The monomer–dimer gas on a three-dimensional net with coordination 4 and 8

The infinite net has sites A, B and C in each cell (r₁,r₂,r₃). The bonds are A–A(0,1,0), A–B, A–B(−1,0,0), A–C, A–C(−1,0,0), A–C(0,0,−1), A–C(0,−1,−1), B–C, B–C(0,−1,0), C–C(0,1,0) and their translates, where a bare letter means cell 0. Dimers cover bonds, no two sharing a site, with activity z = 1. Bound the pressure p = lim (ln Z)/N per site.

Bounds are rounded outwards (lower ones down, upper ones up), and the gaps between them come from the printed numbers.

By Heilmann–Lieb the matching polynomial's roots are real, with squares x ≤ 4(8 − 1) = 28. So p is the mean of g(x) = ½ ln(1 + x), whose derivatives alternate in sign. By Godsil, ⟨xᵏ⟩ counts closed walks of length 2k on the tree of self-avoiding paths.

From A, the paths of 1, 2, … steps number 8, 48, 278, 1580, 8942, and the closed walks of 2, 4, … steps 8, 8² + 6×7 + 2×3 = 112, 8³ + 2×8×48 + 6×7² + 2×3² + 278 = 1870, then 34078 and 654432.
From B, the paths of 1, 2, … steps number 4, 28, 174, 1002, 5700, and the closed walks of 2, 4, … steps 4, 4² + 4×7 = 44, 4³ + 2×4×28 + 4×7² + 174 = 658, then 11288 and 208806.
From C, the paths of 1, 2, … steps number 8, 48, 274, 1568, 8892, and the closed walks of 2, 4, … steps 8, 8² + 6×7 + 2×3 = 112, 8³ + 2×8×48 + 6×7² + 2×3² + 274 = 1866, then 33926 and 650212.
With five rings of 3 bonds per cell, the mean first departs from that on the tree of all non-reversing paths at k = 3: 4424/3 − 6×5/3 = 4394/3.

For k = 0, 1, …, the moments mₖ = ⟨xᵏ⟩ begin 1, 20/3, 268/3, 4394/3, 79292/3, 1513450/3, 29973490/3, 609360352/3. The means of (28 − x)xᵏ begin 64/3, 292/3, 3110/3, 14580, 706726/3, 4134370.

A Gauss, Radau or Lobatto rule replaces the spectrum by a few weighted nodes with the same moments up to order K, fixing none, one or both ends of x's range as nodes. The others are the roots of a polynomial that is orthogonal under the weight which vanishes at those ends. The rule integrates a Hermite interpolant of g, whose remainder has one sign, so rules with a node at 0 give lower bounds and the others upper bounds.
K = 1: Lobatto gives (16/21) g(0) + (5/21) g(28), so p ≥ 0.400.
   Gauss gives g(20/3), so p ≤ 1.019.
K = 2: Radau gives (101/201) g(0) + (100/201) g(67/5), so p ≥ 0.663.
   Radau gives 0.9102 g(73/16) + (101/1125) g(28) ≈ 0.7810 + 0.1512, so p ≤ 0.933.
K = 3: Lobatto gives 0.4355 g(0) + 0.52675 g(1555/146) + 0.03773 g(28) ≈ 0 + 0.6467 + 0.0635, so p ≥ 0.710.
   Gauss, from the roots of 202x² − 3911x + 8028, gives 0.7051 g(2.334) + 0.2949 g(17.03) ≈ 0.425 + 0.426, so p ≤ 0.851.
K = 4: Radau, from the roots of 4014x² − 102062x + 485755, gives 0.3375 g(0) + 0.46907 g(6.3405) + 0.19347 g(19.086) ≈ 0 + 0.4675 + 0.2902, so p ≥ 0.757.
   Radau, from the roots of 2188x² − 36370x + 59615, gives 0.64417 g(1.844) + 0.33916 g(14.78) + 0.016665 g(28) ≈ 0.337 + 0.468 + 0.028, so p ≤ 0.833.
K = 5: Lobatto, from the roots of 774995x² − 17583148x + 71182565, gives 0.3063 g(0) + 0.4524 g(5.275) + 0.23384 g(17.413) + 0.007451 g(28) ≈ 0 + 0.4154 + 0.3406 + 0.0125, so p ≥ 0.768.
   Gauss, from the roots of 491777x³ − 15440460x² + 116363107x − 116695666, gives 0.53302 g(1.1810) + 0.33087 g(9.8810) + 0.13611 g(20.335) ≈ 0.208 + 0.395 + 0.208, so p ≤ 0.811.

Gaps are relative to the last row's midpoint, p ≈ 0.792.
K | p ≥ | p ≤ | gap/p
6 | 0.781 | 0.806 | 3.2%
7 | 0.784 | 0.799 | 1.9%
8 | 0.7886 | 0.7971 | 1.1%
9 | 0.7896 | 0.7948 | 0.66%
These rules and 9 exact moments took 1 s. The Mayer series begins 10/3 − 67/3 + 2197/9 − 19823/6 ≈ −3079, with growing terms. At K = 8, knowing only x ≤ 56 gives p ≤ 0.7981, and having no ceiling p ≤ 0.7989, which multiply the gap by 1.1 and 1.2.

The covered share of the sites is ρ = ⟨zx/(1 + zx)⟩. Its derivatives in x alternate too, and the rules without the top node are Padé approximants. These are the first few.
ρ ≤ 20z/(3 + 20z) ≤ 0.8696
ρ ≥ 100z/(15 + 201z) ≥ 0.4629
ρ ≤ (4040z + 24084z²)/(606 + 11733z + 24084z²) ≤ 0.7722
ρ ≥ (80280z + 965488z²)/(12042 + 306186z + 1457265z²) ≥ 0.5890
K = 9 gives 0.659 ≤ ρ ≤ 0.681. The Bethe approximation, which ignores rings, gives p ≈ 0.7946, and that is not excluded by the bounds.